The hyperfine ground state of a copper complex with 14 nuclei

A spin 1/2, S₁, has H = Σ A S₁·I (model values, MHz) with 1 × ⁶³Cu (I = 3/2, A = 30), 1 × ¹⁴N (I = 1, A = 6), 8 × ¹⁴N (I = 1, A = 2) and 4 × ³⁵Cl (I = 3/2, A = −1). Bound the lowest energy E₀.

Bounds are rounded outwards (lower ones down, upper ones up), term by term in the sums for δ. Errors come from the printed bounds.

E₀ is at least the sum of the minima of H's parts, and for spins a ≤ b a dot product lies between −a(b+1) and ab. Nucleus by nucleus, E₀ ≥ −30×(1/2)×(3/2 + 1) − 6×(1/2)×(1 + 1) − 8×2×(1/2)×(1 + 1) − 4×1×(1/2)×(3/2) = −62.5.

Call the groups' total spins S₂ to S₅. A star of bonds has no sign problem, so by Perron–Frobenius the ground state has each at its largest size, K = 3/2 for S₂, 1 for S₃, 8×1 = 8 for S₄ and 4×3/2 = 6 for S₅. Lieb–Mattis gives its total spin, S = |3/2 + 1 + 8 − 6 − 1/2| = 4. The collinear state gives E₀ ≤ −(1/2)×(30×3/2 + 6×1 + 2×8 + 1×6) = −36.5, and group by group E₀ ≥ −30×(1/2)×(3/2 + 1) − 6×(1/2)×(1 + 1) − 2×(1/2)×(8 + 1) − 1×(1/2)×6 = −55.5.

Slice the couplings into nested layers, each with one coupling to a sum of spins S(…):
  24 S₁·S₂ ≥ −24×(1/2)×(3/2 + 1) = −30
  4 S₁·S(2,3) ≥ −4×(1/2)×(5/2 + 1) = −7
  2 S₁·S(2,3,4) ≥ −2×(1/2)×(21/2 + 1) = −11.5
  −S₁·S₅ ≥ −1×(1/2)×6 = −3
So E₀ ≥ −51.5.

The negative couplings give at least −3, and the positive ones can be treated better. For spin 1/2 and A > 0 the ground state has every group up and the central spin down, mixed with single flip-flops. Its energy is −ΣAK/2 − δ, where the secular equation reads δ = Σ A²K/(2ΣAK + 2δ − A). Here 2ΣAK = 134 and A²K = 30²×3/2 = 1350, 6²×1 = 36, 2²×8 = 32. The right side falls with δ, so upper and lower bounds alternate, starting from half the largest A:
  δ ≤ 15 gives δ ≥ 1350/134 + 36/158 + 32/162 ≥ 10.07 + 0.22 + 0.19 = 10.48
  δ ≥ 10.48 gives δ ≤ 1350/124.96 + 36/148.96 + 32/152.96 ≤ 10.81 + 0.25 + 0.21 = 11.27
  δ ≤ 11.27 gives δ ≥ 1350/126.54 + 36/150.54 + 32/154.54 ≥ 10.668 + 0.239 + 0.207 = 11.114
  δ ≥ 11.114 gives δ ≤ 1350/126.228 + 36/150.228 + 32/154.228 ≤ 10.695 + 0.24 + 0.208 = 11.143
So E₀ ≥ −3 − (134/4 + 11.143) = −47.643.

From above, couple spins of sizes a and b to c (a ⊗ b → c), step by step. In a coupled state Sᵢ acts as gᵢS(X) (projection theorem), with g = 1 at first. Joining X to Y adds the energy G times the product S(X)·S(Y), where G = Σ A gᵢgⱼ over the bonds between them:
  Align S(3,4) to 9: g = 1/9 for spin 1 and 8/9 for spin 8.
  S₁ with S₂, 1/2 ⊗ 3/2 → 1: product (2 − 0.75 − 3.75)/2 = −1.25, G = 30, energy −37.5; g scales by (0.75 − 1.25)/2 = −1/4 and 5/4.
  S(1,2) with S(3,4), 1 ⊗ 9 → 10: product (110 − 2 − 90)/2 = 9, G = 6×(−1/4)×(1/9) + 2×(−1/4)×(8/9) = −11/18, energy −5.5; g scales by (2 + 9)/110 = 1/10 and 9/10.
  S(1,2,3,4) with S₅, 10 ⊗ 6 → 4: product (20 − 110 − 42)/2 = −66, G = −1×(−1/40) = 0.025, energy −1.65.
So E₀ ≤ −37.5 − 5.5 − 1.65 = −44.65, with S = 4.

Diagonalizing 263 states certifies −47.021 ≤ E₀ ≤ −47.020 MHz. Measured from the upper end, and relative to the 10.52 that it gains below the collinear state, the errors are 147% for nuclei, 81% for groups, 43% for layers, 5.9% for δ and 23% for the coupled state. At total Sᶻ = 4, ⟨Sᶻ⟩ ≈ −0.314 for S₁, 1.164 for S₂, 0.857 for S₃, 7.085 for S₄ and −4.792 for S₅.